Delsarte–Yudin bounds for 48 particles on the sphere S² with the Riesz repulsion 1/√r

N = 48 classical particles lie on the unit sphere in ℝ³, and r is the chord between two. The energy E sums 1/√r over all 1128 pairs, and E₀ is its minimum.

Bounds are rounded outwards (lower ones down, upper ones up). Gaps come from the printed bounds, and shares of the gap are rounded so that they add up.

With t = x·y = 1 − r²/2, a pair has f(t) = 1/(2 − 2t)^(1/4). The zonal polynomials of S² are P₁ = t, P₂ = (3t² − 1)/2, P₃ = (5t³ − 3t)/2, P₄ = (35t⁴ − 30t² + 3)/8, P₅ = (63t⁵ − 70t³ + 15t)/8, P₆ = (231t⁶ − 315t⁴ + 105t² − 5)/16, P₇ = (429t⁷ − 693t⁵ + 315t³ − 35t)/16, … By the addition theorem, each structure factor S_k = 1 + (1/24) Σ_pairs P_k(t) is a sum of squares. For h = Σ c_k P_k,
E = 1152 c₀ − 24 h(1) + Σ_pairs (f − h) + 24 Σ_(k≥1) c_k S_k,
so E₀ ≥ 1152 c₀ − 24 h(1) if h ≤ f and c₁, c₂, … ≥ 0.

Where should h touch f? The uniform moments are ⟨t^j⟩ = 0, 1/3, 0, 1/5, 0, 1/7, 0, 1/9, 0, … If S₁ to S_m vanished, a particle's 47 partners would have Σ t^j = 48⟨t^j⟩ − 1 = −1, 15, −1, 43/5, −1, 41/7, −1, 13/3, −1, … up to j = m. Rule m, the Gauss or Radau quadrature for these sums, puts w partners at each root t of a polynomial. As f's derivatives are nonnegative, its Hermite interpolant there is an h ≤ f. Each has c_k ≥ 0, and proves E₀ ≥ 24 Σ w f. The last column is the rule's own 1 + Σ w P_(m+1)(t), which no real configuration can make negative. The table skips some m, and its entries are calculated from the unrounded t and w.
m | polynomial | t (w) | f(t) | lower bound | S_(m+1)
1 | 47t + 1 | −0.021 (47) | 0.8365 | 943.5 | −22
2 | (t + 1)(23t − 7) | −1 (11.73), 7/23 (35.27) | 0.7071, 0.9208 | 978.4 | −24
3 | 22t² + t − 7 | −0.587 (23.44), 0.542 (23.56) | 0.7492, 1.022 | 999.3 | −17
4 | (t + 1)(35t² − 12t − 7) | −1 (5.2), −0.308 (24), 0.650 (17.8) | 0.7071, 0.7864, 1.094 | 1008.3 | −17
7 | 280t⁴ + 35t³ − 225t² − 15t + 21 | −0.866 (8.06), −0.363 (15.12), 0.295 (15.2), 0.809 (8.63) | 0.7195, 0.7783, 0.9177, 1.272 | 1019.53 | −10
9 | 483t⁵ + 105t⁴ − 490t³ − 70t² + 95t + 5 | −0.911 (5.38), −0.563 (10.89), −0.051 (13.02), 0.466 (11.21), 0.842 (6.5) | 0.7152, 0.7521, 0.8304, 0.9839, 1.334 | 1021.138 | −6.6
10 | (t + 1)(693t⁵ − 105t⁴ − 630t³ + 70t² + 105t − 5) | −1 (1.23), −0.818 (7.1), −0.436 (10.84), 0.047 (11.83), 0.510 (9.97), 0.849 (6.04) | 0.7071, 0.7242, 0.7682, 0.8510, 1.005, 1.348 | 1021.374 | −4.4
11 | 462t⁶ + 231t⁵ − 525t⁴ − 210t³ + 140t² + 35t − 5 | −0.943 (3.5), −0.710 (7.52), −0.336 (10.12), 0.107 (10.77), 0.531 (9.25), 0.851 (5.85) | 0.7123, 0.7354, 0.7821, 0.8649, 1.016, 1.354 | 1021.448 | 0.97
At m = 12, the rule has a root outside (−1, 1). Rule 11 has S₁₃ = 12, S₁₄ = 0.42, S₁₅ = −4.4, S₁₆ = 1.3, S₁₇ = −0.59.

For an explicit h of degree 7, round the nodes to −0.9, −0.9, −0.4, −0.4, 0.3, 0.3, 0.8, 0.8 (doubled where h is tangent). Calculated unrounded and shown to 5 decimals, f's divided differences are
order 0: 0.71623, 0.71623, 0.77306, 0.77306, 0.91932, 0.91932, 1.25743, 1.25743
order 1: 0.09424, 0.11365, 0.13805, 0.20895, 0.32833, 0.67622, 1.57179
order 2: 0.03881, 0.0488, 0.1013, 0.17054, 0.69578, 1.79114
order 3: 0.01999, 0.04375, 0.09891, 0.43771, 2.19071
order 4: 0.0198, 0.04597, 0.28233, 1.46084
order 5: 0.02181, 0.13903, 0.98209
order 6: 0.06895, 0.49592
order 7: 0.25116
h = 0.71623 + 0.09424(t + 0.9) + 0.03881(t + 0.9)² + 0.01999(t + 0.9)²(t + 0.4) + 0.0198(t + 0.9)²(t + 0.4)² + 0.02181(t + 0.9)²(t + 0.4)²(t − 0.3) + 0.06895(t + 0.9)²(t + 0.4)²(t − 0.3)² + 0.25116(t + 0.9)²(t + 0.4)²(t − 0.3)²(t − 0.8)
= 0.83914 + 0.21198t + 0.16516t² + 0.08942t³ − 0.12341t⁴ − 0.00605t⁵ + 0.37034t⁶ + 0.25116t⁷
= 0.92241 + 0.34676 P₁ + 0.21594 P₂ + 0.13963 P₃ + 0.08722 P₄ + 0.05075 P₅ + 0.02565 P₆ + 0.00937 P₇.
Here f − h = (t + 0.9)²(t + 0.4)²(t − 0.3)²(t − 0.8)² f⁽⁸⁾(ξ)/40320 ≥ 0, h(1) = 1.7977 and E₀ ≥ 1019.4.

Rule 11 violates S₁₅ ≥ 0. Linear programs go further, with h ≤ f proved in interval arithmetic.
degree | k > 11 held at S_k ≈ 0 | nearest shells t (w) with w ≥ 0.01, uncertified | lower bound | next S_k ≤ −0.002 (k ≤ 32) | seconds
15 | 15 | 0.132 (9.79), 0.535 (9.04), 0.851 (5.81) | 1021.4571 | S₁₆ = −2.7 | 0.05
16 | 14, 15, 16 | 0.154 (8.43), 0.538 (8.92), 0.852 (5.8) | 1021.4597 | S₁₇ = −4.6 | 0.06
17 | 14, 15, 16, 17 | 0.281 (3.71), 0.547 (8.28), 0.852 (5.76) | 1021.4696 | S₁₈ = −2.3 | 0.05
18 | 14, 15, 16, 17, 18 | 0.344 (3.31), 0.554 (7.7), 0.852 (5.74) | 1021.4742 | S₁₉ = −3.9 | 0.05
32 | 14, 15, 16, 17, 18, 19, 20, 21, 24, 28, 29, 30, 31, 32 | 0.456 (4.91), 0.583 (5.03), 0.853 (5.68) | 1021.4828 | – | 0.1

The best of 1000 numerical descents has, numerically, the point group O and 2 kinds of site (24 + 24), with t from −0.99 to 0.869. Its verified energy gives 1021.4828 ≤ E₀ ≤ 1021.5549. Random positions average 1063.49, so the correlation energy (the amount that the upper bound saves) is 41.94. Relative to the correlation energy, the gap is 186% at degree 1, 103% at 2, 53% at 3, 32% at 4, 4.8% at 7, 0.99% at 9, 0.43% at 10, 0.25% at 11, 0.23% at 15, 0.23% at 16, 0.20% at 17, 0.19% at 18 and 0.17% at 32.

Of the remaining gap of 0.0721, Σ (f − h) supplies 45.7% (all shares are uncertified, and from unrounded values). Here the trial's pairs are assigned to the relaxed optimum's nearest shell in t, for the first 7 of 14:
r | partners, relaxed | partners, trial | share of gap
0.542 | 5.68 | 6 | 44.4%
0.913 | 5.03 | 4.5 | 0.7%
1.043 | 4.91 | 5 | 0.2%
1.203 | 0.043 | 1 | under 0.1%
1.325 | 8.01 | 7.5 | 0.1%
1.464 | 3.65 | 3.5 | 0.1%
1.613 | 2.16 | 2 | under 0.1%
The S_k supply 54.3%, with 4.9% from those that the next table leaves out. Forbidding P_k at degree 32 adds the last column to the relative gap. A 0 means zero within the solvers' tolerance.
k | c_k | relaxed S_k | trial S_k | share of gap | loss
1 | 0.362 | 0 | 0 | 0% | 443%
2 | 0.238 | 0 | 0 | 0% | 162%
8 | 0.0182 | 0 | 0.042 | 25.6% | 3.7%
9 | 0.00906 | 0 | 0.0022 | 0.6% | 1.8%
10 | 0.00365 | 0 | 0.0099 | 1.2% | 0.70%
11 | 0.000947 | 0 | 0 | 0% | 0.15%
12 | 0 | 3.3 | 4.6 | 0% | 0
13 | 0 | 7.6 | 5.5 | 0% | 0
14 | 0.000331 | 0 | 0.0052 | 0.1% | 0.0074%
16 | 0.000715 | 0 | 0.84 | 20.0% | 0.030%
17 | 0.000620 | 0 | 0.090 | 1.9% | 0.031%

No slack term can exceed the gap, so a ground state has every r ≥ 0.32 (by interval bounds on the last f − h; the trial's least is 0.512) and S₁ ≤ 0.0721/(24c₁) ≤ 0.0083, or |Σx| ≤ 0.64.